The Ising ferromagnet in a field on a two-dimensional net with coordination 4, 6 and 8, from its Lee–Yang zeros

The infinite net has sites A, B and C in each cell (r₁,r₂). The bonds are A–A(0,1), A–B, A–B(0,−1), A–B(0,1), A–C(−1,0), B–B(0,1), B–C, B–C(0,−1), B–C(0,1) and their translates, where a bare letter means cell 0. Relative to all spins up, each bond of unlike spins has weight u = e^(−2βJ) = 2/3, and each down spin z = e^(−2βh) = 1/4. Bound p = lim (ln Z)/N per site.

Bounds, including that on the zeros' angle, are rounded outwards (lower ones down, upper ones up). Gaps come from the printed numbers.

By Lee and Yang all zeros lie at z = e^(iθ), so p is the mean of g(x) = ½ ln(9/16 + (1/4)x) over x = 2 − 2cos θ in [0, 4], and g's derivatives alternate in sign. The cluster expansion p = Σ bₖzᵏ gives cₖ = ⟨cos kθ⟩ = −k bₖ, and then ⟨x⟩ = 2 − 2c₁, ⟨x²⟩ = 6 − 8c₁ + 2c₂, and so on.

A cell has one site of coordination 4, one site of coordination 6 and one site of coordination 8, nine bonds, six triangles and 14 four-rings. Expanding the density of down spins on Weitz's tree of self-avoiding walks gives, per cell of three sites:
3b₁ = u⁴ + u⁶ + u⁸, so c₁ ≈ −0.1081
3b₂ = (1/2)u⁸ + 3u¹⁰ − (3/2)u¹² − 2u¹⁴ − (3/2)u¹⁶, so c₂ ≈ −0.03389
3b₃ = (13/3)u¹² + 7u¹⁴ − 17u¹⁶ − (26/3)u¹⁸ + 6u²⁰ + 6u²² + (10/3)u²⁴, so c₃ ≈ −0.02844
3b₄ = 3u¹⁴ + (133/4)u¹⁶ − 43u¹⁸ − (129/2)u²⁰ + 10u²² + (385/4)u²⁴ + 18u²⁶ − 25u²⁸ − 20u³⁰ − (35/4)u³², so c₄ ≈ −0.02602
3b₅ = 6u¹⁶ + 68u¹⁸ − (284/5)u²⁰ − 199u²² − 239u²⁴ + 651u²⁶ + 270u²⁸ − (1264/5)u³⁰ − 434u³² − 13u³⁴ + 105u³⁶ + 70u³⁸ + (126/5)u⁴⁰, so c₅ ≈ −0.02559
3b₆ = u¹⁶ + 26u¹⁸ + 94u²⁰ − 83u²² − (1781/6)u²⁴ − 1253u²⁶ + (2801/2)u²⁸ + 3316u³⁰ − (1561/2)u³² − 4822u³⁴ − 368u³⁶ + 1933u³⁸ + 1763u⁴⁰ − (482/3)u⁴² − 441u⁴⁴ − 252u⁴⁶ − 77u⁴⁸, so c₆ ≈ −0.02579

For k = 0, 1, …, the moments mₖ = ⟨xᵏ⟩ begin 1, 43622/19683, then about 6.79712, 22.8936, 80.6137, 291.364. The means of (4 − x)xᵏ begin 35110/19683, then about 2.06778, 4.29492, 10.9606, 31.0912. These means, and the rules and series below, use the unrounded cₖ.

A Gauss, Radau or Lobatto rule replaces the spectrum by a few weighted nodes with the same moments up to order K, fixing none, one or both ends of x's range as nodes. The others are the roots of a polynomial that is orthogonal under the weight which vanishes at those ends. The rule integrates a Hermite interpolant of g, whose remainder has one sign, so rules with a node at 0 give lower bounds and the others upper bounds.
K = 1: Lobatto gives 0.4459 g(0) + 0.5541 g(4) ≈ −0.1283 + 0.1236, so p ≥ −0.005.
   Gauss gives g(2.216), so p ≤ 0.056.
K = 2: Radau gives 0.2774 g(0) + 0.7226 g(3.067) ≈ −0.0798 + 0.1028, so p ≥ 0.0230.
   Radau gives 0.627916 g(1.15922) + 0.3721 g(4) ≈ −0.05017 + 0.08303, so p ≤ 0.0329.
K = 3: Lobatto gives 0.197060 g(0) + 0.5177148 g(2.077066) + 0.285225 g(4) ≈ −0.05669 + 0.02034 + 0.06365, so p ≥ 0.0273.
   Gauss, from the roots of x² − 4.1526x + 2.4060, gives 0.4493 g(0.6961) + 0.55069 g(3.4565) ≈ −0.06870 + 0.09783, so p ≤ 0.0292.
K = 4: Radau, from the roots of x² − 5.08057x + 5.25202, gives 0.1503 g(0) + 0.398479 g(1.44437) + 0.4512 g(3.636) ≈ −0.04324 − 0.01584 + 0.08715, so p ≥ 0.02807.
   Radau, from the roots of x² − 3.1518085x + 1.2458624, gives 0.346648 g(0.46342) + 0.425297 g(2.68838) + 0.228055 g(4) ≈ −0.06726 + 0.04481 + 0.05089, so p ≤ 0.02844.

Gaps are relative to the last row's midpoint, p ≈ 0.0283.
K | p ≥ | p ≤ | gap/p
5 | 0.028227 | 0.028303 | 0.27%
6 | 0.028258 | 0.028275 | 0.060%
7 | 0.0282655 | 0.0282691 | 0.013%
These rules and 7 exact moments took 2 s. Up to K = 1 the lower rules don't beat the trivial p ≥ 0. The cluster expansion begins with about 0.02703 + 0.001059 + 0.0001481 + 2.541×10⁻⁵ ≈ 0.02826. Over a range of z, until the bounds grow wide, K = 7 gives:
z | p ≥ | p ≤
1/10 | 0.010991 | 0.010992
1/4 | 0.028265 | 0.028270
1/2 | 0.05970 | 0.06054
3/4 | 0.088 | 0.108

The magnetization is M = ⟨(15/16)/(9/16 + (1/4)x)⟩. That function's derivatives have the opposite signs, so the K = 7 rules swap sides and give 0.940522 ≤ M ≤ 0.940578. The lowest node of the upper rule for p, x = 0.198, proves that zeros come within 0.449 radians of z = 1.